Casimir bounds for Mn₈ as an open chain of 8

All 8 sites are Mn²⁺ (s = 5/2). H = Σ J Sᵢ·Sⱼ over 7 bonds (model values, cm⁻¹):
J = 6 on 1–2, 3–4, 4–5, 5–6, 7–8
J = 3 on 2–3, 6–7
Bound E₀, the lowest of its 1,679,616 energies, by splitting H into solvable pieces.

Bounds are rounded outwards (lower ones down, upper ones up). Gaps, the slack and its shares come from the printed numbers.

If H is a sum of pieces, E₀ is at least the sum of their lowest eigenvalues. S(A) sums the spins on the sites A, so S(A)² = Σ s(s+1) + 2Σ Sᵢ·Sⱼ. Two such spins of sizes a and b, coupled to c (written a ⊗ b → c), have S(A)·S(B) = [c(c+1) − a(a+1) − b(b+1)]/2. Images are under (1 8)(2 7)(3 6)(4 5).

Minimizing each bond, E₀ ≥ −5×6×(5/2)×(5/2 + 1) − 2×3×(5/2)×(5/2 + 1) = −315. That would need S₂·S(1,3) = −2×8.75 = −17.5, below its minimum −15.

A star is a site with some of its neighbours. A linear program shares the couplings among stars:
  3 S₃·S(2,4) ≥ −3×(5/2)×(5 + 1) = −45; likewise S₆·S(5,7)
  3 S₄·S(3,5) ≥ −3×(5/2)×(5 + 1) = −45; likewise S₅·S(4,6)
  6 S₁·S₂ ≥ −6×(5/2)×(5/2 + 1) = −52.5; likewise S₇·S₈
Pairs in several pieces get their full J: 2×3 = 6 on 3–4, 4–5 (and pairs equivalent by symmetry). So E₀ ≥ −2×45 − 2×45 − 2×52.5 = −285.

Any state's mean energy bounds E₀ from above. A collinear state with 2, 4, 6, 8 down satisfies every bond and gives −5×37.5 − 2×18.75 = −225. In a coupled state Sᵢ acts as gᵢS(A) (projection theorem), with g = 1 at first. Joining A to B adds the energy K times the product S(A)·S(B), where K = Σ J gᵢgⱼ over the bonds between them:
  Align S(1,3) to 5: g = 1/2.
  Align S(6,8) to 5: g = 1/2.
  S(1,3) with S₂, 5 ⊗ 5/2 → 5/2: product (8.75 − 30 − 8.75)/2 = −15, K = 6×(1/2) + 3×(1/2) = 4.5, energy −67.5; g scales by (30 − 15)/8.75 = 12/7 and −5/7.
  S(1,2,3) with S₅, 5/2 ⊗ 5/2 → 5: product (30 − 8.75 − 8.75)/2 = 6.25, K = 0, energy 0; g scales by 1/2 and 1/2.
  S(6,8) with S₇, 5 ⊗ 5/2 → 5/2: product (8.75 − 30 − 8.75)/2 = −15, K = 3×(1/2) + 6×(1/2) = 4.5, energy −67.5; g scales by (30 − 15)/8.75 = 12/7 and −5/7.
  S₄ with S(6,7,8), 5/2 ⊗ 5/2 → 5: product (30 − 8.75 − 8.75)/2 = 6.25, K = 0, energy 0; g scales by 1/2 and 1/2.
  S(1,2,3,5) with S(4,6,7,8), 5 ⊗ 5 → 0: product (0 − 30 − 30)/2 = −30, K = 2×6×(3/7)×(1/2) + 6×(1/2)×(1/2) = 57/14, energy −855/7.
So E₀ ≤ −2×67.5 − 855/7 = −1800/7, with S = 0.

method | certified E₀ | relative gap to −268.09
7 bonds | ≥ −315.00 | 17%
+ 6 stars | ≥ −285.00 | 6.3%
+ mixtures of S(A)², S(B)², S(A)·S(B) (0.1 s) | ≥ −285.00 | 6.3%
SDP, ⟨O†O⟩ ≥ 0 for O linear in the spins (16 moments, <0.1 s) | ≥ −315.01 | 18%
SDP, O quadratic (230 moments, 0.1 s) | ≥ −268.78 | 0.26%
collinear | ≤ −225.00 | 16%
coupled | ≤ −257.14 | 4.1%
matrix-product state (58 multiplets kept, S = 0, 0.6 s) | ≤ −268.09 | 0

Uncertified ⟨Sᵢ·Sⱼ⟩, averaged over images, in the matrix-product state (coupled state in brackets): −8.15 (−7.50) on 1–2, −6.20 (−7.50) on 2–3, −7.58 (−6.43) on 3–4, −7.01 (−7.50) on 4–5. The last split's slack, −268.09 + 285 = 16.91, divides among its pieces by how far their means in that state (from unrounded correlations) exceed their minima:
piece | mean | minimum | share with images
3 S₃·S(2,4) | −41.36 | −45 | 43%
6 S₁·S₂ | −48.9 | −52.5 | 43%
3 S₄·S(3,5) | −43.8 | −45 | 14%